Cutting a benzenoid C₃₄H₂₀ hydrocarbon of eight rings into fragments: lower bounds in the Hubbard model

The molecule is C₃₄H₂₀, with the SMILES c1ccc2cc3c(ccc4cc5cc6c(ccc7cc8ccccc8cc76)cc5cc43)cc2c1. Its 34 carbons, numbered in that order, have one π orbital each, and the 41 bonds are 1–2–…–27, 28–29–30–31, 32–33–34, 1–34, 4–33, 6–31, 7–32, 10–31, 12–29, 14–27, 15–28, 18–27 and 20–25. The Hamiltonian is H = −t Σ hᵢⱼ + U Σ nᵢ↑nᵢ↓, where hᵢⱼ = Σσ (c†ᵢσ cⱼσ + h.c.) hops along a bond. Here t = 1 and U = 2, so energies are in units of t.

We bound E₀, the lowest energy of this finite lattice model with 34 π electrons, using interacting pieces of at most six atoms.

Bounds are rounded outwards (lower ones down, upper ones up), unless marked “about”. Gaps and percentages come from the printed numbers.

From above, the best determinant found, which breaks spin symmetry with |n↑ − n↓| up to 0.21, gives −30.848 and a matrix-product state of bond dimension 300 gives E₀ ≤ −33.018, with a hopping energy of −45.6. For a lower bound, put xᵢ = nᵢ − 1 and qᵢ = xᵢ²/2. Since Σxᵢ = 0, the on-site terms equal 2Σqᵢ. If H is cut into pieces, E₀ is at least the sum of their lowest eigenvalues, each taken over all electron numbers N and spins S (Anderson's bound).

Start with the bonds. Each term is shared equally among those of the 41 pieces that contain it. Like pieces share a row.

piece | how many | N, S | energy ≥
−h₁₂ + q₁ + q₂ | 8 | 2, 0 | −1.5616
−h₃₄ + q₃ + (2/3)q₄ | 24 | 2, 0 | −1.6263
−h₄,₃₃ + (2/3)(q₄ + q₃₃) | 9 | 2, 0 | −1.6943

So E₀ ≥ −8×1.5616 − 24×1.6263 − 9×1.6943 = −66.7727.

The next table tunes the shares, then adds a free-electron piece that spans the whole graph (its minimum is −Σ|one-electron levels|), and then lets overlapping pieces trade terms Sᵢ·Sⱼ, xᵢxⱼ and longer hops that cancel in the sum.

pieces | how many | atoms in each | equal | tuned | free piece | trades | gap/hopping energy | seconds
bonds | 41 | 2 | −66.78 | −66.75 | −43.97 | −43.97 | 24% | 3.3
stars (an atom and its neighbours) | 34 | 3–4 | −41.08 | −37.68 | −37.42 | −37.33 | 9.5% | 6.8
connected triples | 62 | 3 | −45.77 | −43.45 | −39.41 | −39.27 | 14% | 13
hexagons | 8 | 6 | −40.56 | −40.39 | −37.70 | −37.31 | 9.4% | 10
connected sets of four | 106 | 4 | −45.96 | −37.52 | −37.24 | −36.03 | 6.6% | 87
bonds with all their neighbours | 41 | 4–6 | −41.03 | −36.95 | −36.71 | −34.61 | 3.5% | 73

For the bonds with all their neighbours, the three steps remove 51%, 3% and 26% of the equal shares' gap. The connected sets of four end above the hexagons, although the latter have up to six atoms. Without the free piece, the tuned bonds do worse than simply dropping U, which gives about −47.84.

Here is a whole certificate on the stars, with the shares from the column “tuned” rounded. Copies are images under the twofold symmetry of H. A piece's slack is its mean in the symmetry-averaged trial state less its bound.

piece | copies | N, S | energy ≥ | slack
−0.5h₁₂ − 0.6h₂₃ − 0.1q₁ + 2q₂ + 0.5q₃ | 2 | 3, 1/2 | −1.073 | 0.114
−0.5h₁₂ − 0.6h₁,₃₄ + 1.9q₁ − 0.2q₂ + 0.5q₃₄ | 2 | 2, 0 or 4, 0 | −1.111 | 0.115
−0.4h₁,₃₄ − 0.3h₃₃,₃₄ + 0.2q₁ − 0.1q₃₃ + 1.4q₃₄ | 2 | 2, 0 or 4, 0 | −0.700 | 0.102
−0.4h₂₃ − 0.3h₃₄ + 0.2q₂ + 1.4q₃ − 0.1q₄ | 2 | 2, 0 or 4, 0 | −0.700 | 0.102
−0.7(h₃₄ + h₄₅) − 0.5h₄,₃₃ + 0.1q₃ + 2.1q₄ + 0.2q₅ | 2 | 4, 1 | −1.711 | 0.191
−0.3(h₄₅ + h₅₆) + 1.4q₅ | 2 | tie, 2 to 4 electrons | −0.568 | 0.116
−0.5h₄,₃₃ − 0.8h₃₂,₃₃ − 0.7h₃₃,₃₄ + 0.5q₃₂ + 2.1q₃₃ + 0.1q₃₄ | 2 | 4, 1 | −1.793 | 0.212
−0.7h₅₆ − 0.5(h₆₇ + h₆,₃₁) + 0.4q₅ + 2q₆ | 2 | tie, 3 to 5 electrons | −1.489 | 0.174
−0.5h₆₇ − 0.6h₇₈ − 0.8h₇,₃₂ + 2.1q₇ + 0.6q₃₂ | 2 | tie, 3 to 5 electrons | −1.677 | 0.189
−0.5(h₆,₃₁ + h₁₀,₃₁) − 0.7h₃₀,₃₁ + 0.6q₃₀ + 2q₃₁ | 2 | tie, 3 to 5 electrons | −1.461 | 0.181
−0.4h₇₈ − 0.5h₈₉ − 0.1q₇ + 1.6q₈ + 0.4q₉ | 2 | 3, 1/2 | −0.889 | 0.112
−0.2(h₇,₃₂ + h₃₂,₃₃) + 0.9q₃₂ | 2 | tie, 2 to 4 electrons | −0.384 | 0.080
−0.5h₈₉ − 0.4h₉,₁₀ + 0.4q₈ + 1.6q₉ − 0.1q₁₀ | 2 | 3, 1/2 | −0.889 | 0.111
−0.6h₉,₁₀ − 0.8h₁₀,₁₁ − 0.5h₁₀,₃₁ + 2.1q₁₀ + 0.6q₁₁ | 2 | tie, 3 to 5 electrons | −1.677 | 0.189
−0.2(h₁₀,₁₁ + h₁₁,₁₂) + 0.9q₁₁ | 2 | tie, 2 to 4 electrons | −0.384 | 0.081
−0.8(h₁₁,₁₂ + h₁₂,₁₃) − 0.5h₁₂,₂₉ + 0.5q₁₁ + 2q₁₂ + 0.2q₁₃ | 2 | 4, 1 | −1.922 | 0.228
−0.2h₁₂,₁₃ − 0.3h₁₃,₁₄ + 1.2q₁₃ | 2 | tie, 2 to 4 electrons | −0.482 | 0.105

So E₀ ≥ −2×1.073 − 2×1.111 − 2×0.700 − 2×0.700 − 2×1.711 − 2×0.568 − 2×1.793 − 2×1.489 − 2×1.677 − 2×1.461 − 2×0.889 − 2×0.384 − 2×0.889 − 2×1.677 − 2×0.384 − 2×1.922 − 2×0.482 = −37.820. The slacks of all copies add up to 4.804, which is this certificate's gap up to rounding, and 9% of that lies in the piece on {11, 12, 13, 29} and its image. The best entry in the table of all the cuts gives −34.61 ≤ E₀ ≤ −33.018.